Temple and Lehmann bounds for the exponential well in the s wave

In the continuum in three dimensions, H = −∇² + V(r) (ħ = 1, mass ½), with V(r) = −60e^(−r). Bound the lowest level E with ℓ = 0, using N-term polynomials in r times r e^(−3r) or in r² times r e^(−3r²) as reduced radial functions. Errors are relative to the binding energy.

Bounds are rounded outwards (lower ones down, upper ones up), and Temple's parameter ρ is rounded down. Errors and the gap come from the printed numbers.

Temple's bound, E ≥ ⟨H⟩ − σ²/(ρ − ⟨H⟩) with σ² = ⟨H²⟩ − ⟨H⟩², follows from (H − E)(H − ρ) ≥ 0. It needs a ρ above ⟨H⟩ and no higher than the rest of this sector's spectrum. Interval arithmetic shows V ≥ −10.094 − 0.105984/sinh²(1.2r) − 39.632976 sech²(1.2r). That Pöschl–Teller potential, a constant plus α²s(s − 1)/sinh²(αr) − α²b(b + 1) sech²(αr) with α = 1.2, s = 0.92 and b = 4.77, adds −α²(b − s − 2n)² to that constant for n nodes. It therefore has its second level at −10.094 − (1.2·1.85)² ≈ −15.02, so take ρ = −15.1. For reference, node counting gives −29.767434 < E < −29.767433. The tables give the N-term Ritz upper bound, that state's variance and Temple bound, and Lehmann's lower bound. Brackets give errors from the middle of the node count's interval.

For u = r e^(−3r), Hu/u = 6/r − 9 − 60e^(−r). ⟨1/r⟩ = 3 and ⟨e^(−r)⟩ = 216/343 ≈ 0.629738, so ⟨H⟩ ≈ −28.7843. The square is 36/r² − 108/r + 81 − 720e^(−r)/r + 1080e^(−r) + 3600e^(−2r), so ⟨H²⟩ ≈ 648.00 − 324.00 + 81.00 − 1586.94 + 680.12 + 1518.75 ≈ 1016.9 and σ² ≈ 188.4. Temple subtracts 188.4/13.68 ≈ 13.77.
With u normalized and ru added, the matrices of 1, H and H² are S ≈ [[1, 0.5], [0.5, 0.333333]], H ≈ [[−28.7843, −14.6933], [−14.6933, −8.25329]] and G ≈ [[1016.93, 377.883], [377.883, 240.824]]. From the unrounded entries, Ritz's equation is λ² + 37.8574λ + 260.077 ≈ 0. Lehmann's bound, the best Temple bound in the span, is the root below ρ of det(G − ρH − λ(H − ρS)), here λ² − 177.518λ − 6221.18 ≈ 0.
N | Ritz | its σ² | its Temple bound | Lehmann
1 | −28.78 (3.3%) | 188 | −42.6 (43%) | −42.6 (43%)
2 | −28.83 (3.1%) | 139 | −39.0 (31%) | −29.99 (0.75%)
3 | −29.5842 (0.62%) | 13.12 | −30.50 (2.5%) | −29.828 (0.20%)
4 | −29.754 (0.045%) | 3.27 | −29.98 (0.71%) | −29.815 (0.16%)
6 | −29.7621 (0.018%) | 2.41 | −29.93 (0.55%) | −29.786 (0.062%)
8 | −29.76730 (0.00045%) | 0.00860 | −29.76789 (0.0015%) | −29.76784 (0.0014%)
At N = 8 (40 ms), the Ritz state's innermost 1% of probability carries 17% of σ², and its outermost 1% carries 44%. The node count's ρ = −14.3 would take Lehmann's bound to −29.76779 (0.0012%).

For u = r e^(−3r²), Hu/u = 18 − 36r² − 60e^(−r). ⟨r²⟩ = 1/4 = 0.25 and ⟨e^(−r)⟩ ≈ 0.64252471, so ⟨H⟩ ≈ −29.551483. The square is 324 − 1296r² + 1296r⁴ − 2160e^(−r) + 4320r²e^(−r) + 3600e^(−2r), so ⟨H²⟩ ≈ 324.0000 − 324.0000 + 135.0000 − 1387.8534 + 595.7079 + 1538.1221 ≈ 880.9766 and σ² ≈ 7.686. Temple subtracts 7.686/14.45 ≈ 0.5319.
Adding r²u gives S ≈ [[1, 0.25], [0.25, 0.104167]], H ≈ [[−29.5515, −7.52372], [−7.52372, −2.36262]] and G ≈ [[880.977, 227.293], [227.293, 65.2151]]. From the unrounded entries, Ritz's equation is λ² + 40.2970λ + 317.104 ≈ 0. Lehmann's is λ² + 31.1038λ + 31.0108 ≈ 0.
N | Ritz | its σ² | its Temple bound | Lehmann
1 | −29.55 (0.73%) | 7.69 | −30.09 (1.1%) | −30.09 (1.1%)
2 | −29.57 (0.66%) | 7.83 | −30.12 (1.2%) | −30.08 (1.1%)
3 | −29.753 (0.048%) | 1.32 | −29.844 (0.26%) | −29.841 (0.25%)
4 | −29.754 (0.045%) | 1.24 | −29.839 (0.24%) | −29.829 (0.21%)
6 | −29.7651 (0.0078%) | 0.378 | −29.791 (0.079%) | −29.790 (0.076%)
8 | −29.76671 (0.0024%) | 0.170 | −29.779 (0.039%) | −29.778 (0.035%)
At N = 8 (0.8 s), the Ritz state's innermost 1% of probability carries 40% of σ², and its outermost 1% carries 7%.

With ρ = −15.1, the tables give at best −29.76784 ≤ E ≤ −29.76730, a gap of 0.0018%.